Three lower bounds compared for a Coulomb-plus-quadratic potential on the half-line

(a) A particle on the half-line x > 0, with ψ(0) = 0, has H = −d²/dx² + V with V = x²/2 − 10/x (ħ²/2m = 1). E₀ is its lowest energy. Bound E₀ by a solvable potential, by a factorization and by Temple's inequality.
(b) As in (a), with V = x² − 10/x.
(c) As in (a), with V = 2x² − 10/x.

Bounds are rounded outwards (lower ones down, upper ones up). Gaps, percentages and ratios of misses come from the rounded numbers as printed.

(a) Writing ψ = xf(x) makes f a radial function in 3 dimensions, with ∇²f = f″ + 2f′/x and weight x².

The isotonic potential V₀ = 9x²/25 − 6/(25x²) has levels eₙ = (3/5)(4n + 11/5). Since
  x²(V − V₀ + 625/6) = 7x⁴/50 + 625x²/6 − 10x + 6/25 = (625/6)(x − 6/125)² + 7x⁴/50 ≥ 0
min–max gives E₀ ≥ 33/25 − 625/6 = −15427/150.

For real W(x), integrating ‖f′ + Wf‖² by parts gives H = A†A + U, with A = d/dx + W and U = V + div W − W², where div W = W′ + 2W/x (it is enough to treat f that vanish near x = 0). As A†A ≥ 0, E₀ ≥ inf U, and a number lies under U if the difference can be written with no negative term. With W = bx + a, U = (1/2 − b²)x² − 2abx + 3b − a² + (2a − 10)/x, and inf U is largest near a = 5.00 and b = 0.0299. For W = x/30 + 5,
  div W = 1/10 + 10/x and W² = x²/900 + x/3 + 25
  U = 449x²/900 − x/3 − 249/10
  U + 6239/250 = 449x²/900 − x/3 + 7/125 = (125/252)(x − 42/125)² + x²/350 ≥ 0
so E₀ ≥ −6239/250 = −24.956.

Let E₁ be the next level. The Coulomb potential V₀ = −10/x has levels eₙ = −25/(n + 1)². Since
  V − V₀ = x²/2 ≥ 0
min–max gives E₁ ≥ −25/4. If E₁ ≥ ρ, then (H − E₀)(H − ρ) ≥ 0, so a state of mean energy η < ρ and variance σ² gives Temple's bounds η − σ²/(ρ − η) ≤ E₀ ≤ η.

For f = φ = e^(−5x), (H + 25)f = (x²/2)φ. Averaging over the normalized φ², ⟨xⁿ⁺¹⟩/⟨xⁿ⟩ = (n + 3)/10, so ⟨x²⟩ = 3/25 and ⟨x⁴⟩ = 9/250. Then
  (f, (H + 25)f) = ⟨x²/2⟩ = 3/50
  ‖(H + 25)f‖² = ⟨x⁴/4⟩ = 9/1000
so η = −25 + 3/50 = −1247/50 and σ² = 9/1000 − (3/50)² = 27/5000. Thus E₀ ≥ −1247/50 − (27/5000)/(−25/4 + 1247/50) = −77689/3115 > −24.940289.

So −24.940289 ≤ E₀ ≤ −24.940000, a gap of 0.0012% of the kinetic energy (25.1). Numerically (uncertified) E₀ ≈ −24.9402538. On the same scale the lower bounds −102.846667, −24.956000 and −24.940289 miss it by 310%, 0.063% and 0.00014%, and the upper by 0.0010%. Here Temple's inequality comes 0.0157462/0.0000352 ≈ 447 times closer than the factorization.

(b) The Coulomb potential V₀ = −501/(50x) has levels eₙ = −251001/(10000(n + 1)²). Since
  x(V − V₀ − 2/15) = x³ − 2x/15 + 1/50 = x(x − 1/4)² + (1/2)(x − 1/5)² + x/240 ≥ 0
min–max gives E₀ ≥ −251001/10000 + 2/15 = −749003/30000.

With W = bx + a, U = (1 − b²)x² − 2abx + 3b − a² + (2a − 10)/x, and inf U is largest near a = 5.00 and b = 0.0596. For W = x/20 + 5,
  div W = 3/20 + 10/x and W² = x²/400 + x/2 + 25
  U = 399x²/400 − x/2 − 497/20
  U + 299/12 = 399x²/400 − x/2 + 1/15 = (15/16)(x − 4/15)² + 3x²/50 ≥ 0
so E₀ ≥ −299/12 > −24.91667.

The Coulomb potential V₀ = −12/x has levels eₙ = −36/(n + 1)². Since
  x(V − V₀ − 3) = x³ − 3x + 2 = (x − 1)²(x + 2) ≥ 0
min–max gives E₁ ≥ −9 + 3 = −6.

For f = φ = e^(−5x), (H + 25)f = x²φ. Averaging over the normalized φ², ⟨xⁿ⁺¹⟩/⟨xⁿ⟩ = (n + 3)/10, so ⟨x²⟩ = 3/25 and ⟨x⁴⟩ = 9/250. Then
  (f, (H + 25)f) = ⟨x²⟩ = 3/25
  ‖(H + 25)f‖² = ⟨x⁴⟩ = 9/250
so η = −25 + 3/25 = −622/25 and σ² = 9/250 − (3/25)² = 27/1250. Thus E₀ ≥ −622/25 − (27/1250)/(−6 + 622/25) > −24.88115.

So −24.88115 ≤ E₀ ≤ −24.88000, a gap of 0.0046% of the kinetic energy (25.2). Numerically (uncertified) E₀ ≈ −24.880999. On the same scale the lower bounds −24.96677, −24.91667 and −24.88115 miss it by 0.34%, 0.14% and 0.00060%, and the upper by 0.0040%. Here Temple's inequality comes 0.035671/0.000151 ≈ 236 times closer than the factorization.

(c) The Coulomb potential V₀ = −151/(15x) has levels eₙ = −22801/(900(n + 1)²). Since
  x(V − V₀ − 3/8) = 2x³ − 3x/8 + 1/15 = (x − 1/4)²(2x + 1) + 1/240 ≥ 0
min–max gives E₀ ≥ −22801/900 + 3/8 = −44927/1800.

With W = bx + a, U = (2 − b²)x² − 2abx + 3b − a² + (2a − 10)/x, and inf U is largest near a = 5.00 and b = 0.118. For W = x/8 + 5,
  div W = 3/8 + 10/x and W² = x²/64 + 5x/4 + 25
  U = 127x²/64 − 5x/4 − 197/8
  U + 993/40 = 127x²/64 − 5x/4 + 1/5 = (125/64)(x − 8/25)² + x²/32 ≥ 0
so E₀ ≥ −993/40 = −24.825.

The Coulomb potential V₀ = −12/x has levels eₙ = −36/(n + 1)². Since
  x(V − V₀ − 27/8) = 2x³ − 27x/8 + 2 = (x − 3/4)²(2x + 3) + 5/16 ≥ 0
min–max gives E₁ ≥ −9 + 27/8 = −45/8.

For f = φ = e^(−5x), (H + 25)f = 2x²φ. Averaging over the normalized φ², ⟨xⁿ⁺¹⟩/⟨xⁿ⟩ = (n + 3)/10, so ⟨x²⟩ = 3/25 and ⟨x⁴⟩ = 9/250. Then
  (f, (H + 25)f) = ⟨2x²⟩ = 6/25
  ‖(H + 25)f‖² = ⟨4x⁴⟩ = 18/125
so η = −25 + 6/25 = −619/25 and σ² = 18/125 − (6/25)² = 54/625. Thus E₀ ≥ −619/25 − (54/625)/(−45/8 + 619/25) > −24.7646.

So −24.7646 ≤ E₀ ≤ −24.7600, a gap of 0.018% of the kinetic energy (25.5). Numerically (uncertified) E₀ ≈ −24.76388. On the same scale the lower bounds −24.9595, −24.8250 and −24.7646 miss it by 0.77%, 0.24% and 0.0028%, and the upper by 0.015%. Here Temple's inequality comes 0.06112/0.00072 ≈ 85 times closer than the factorization.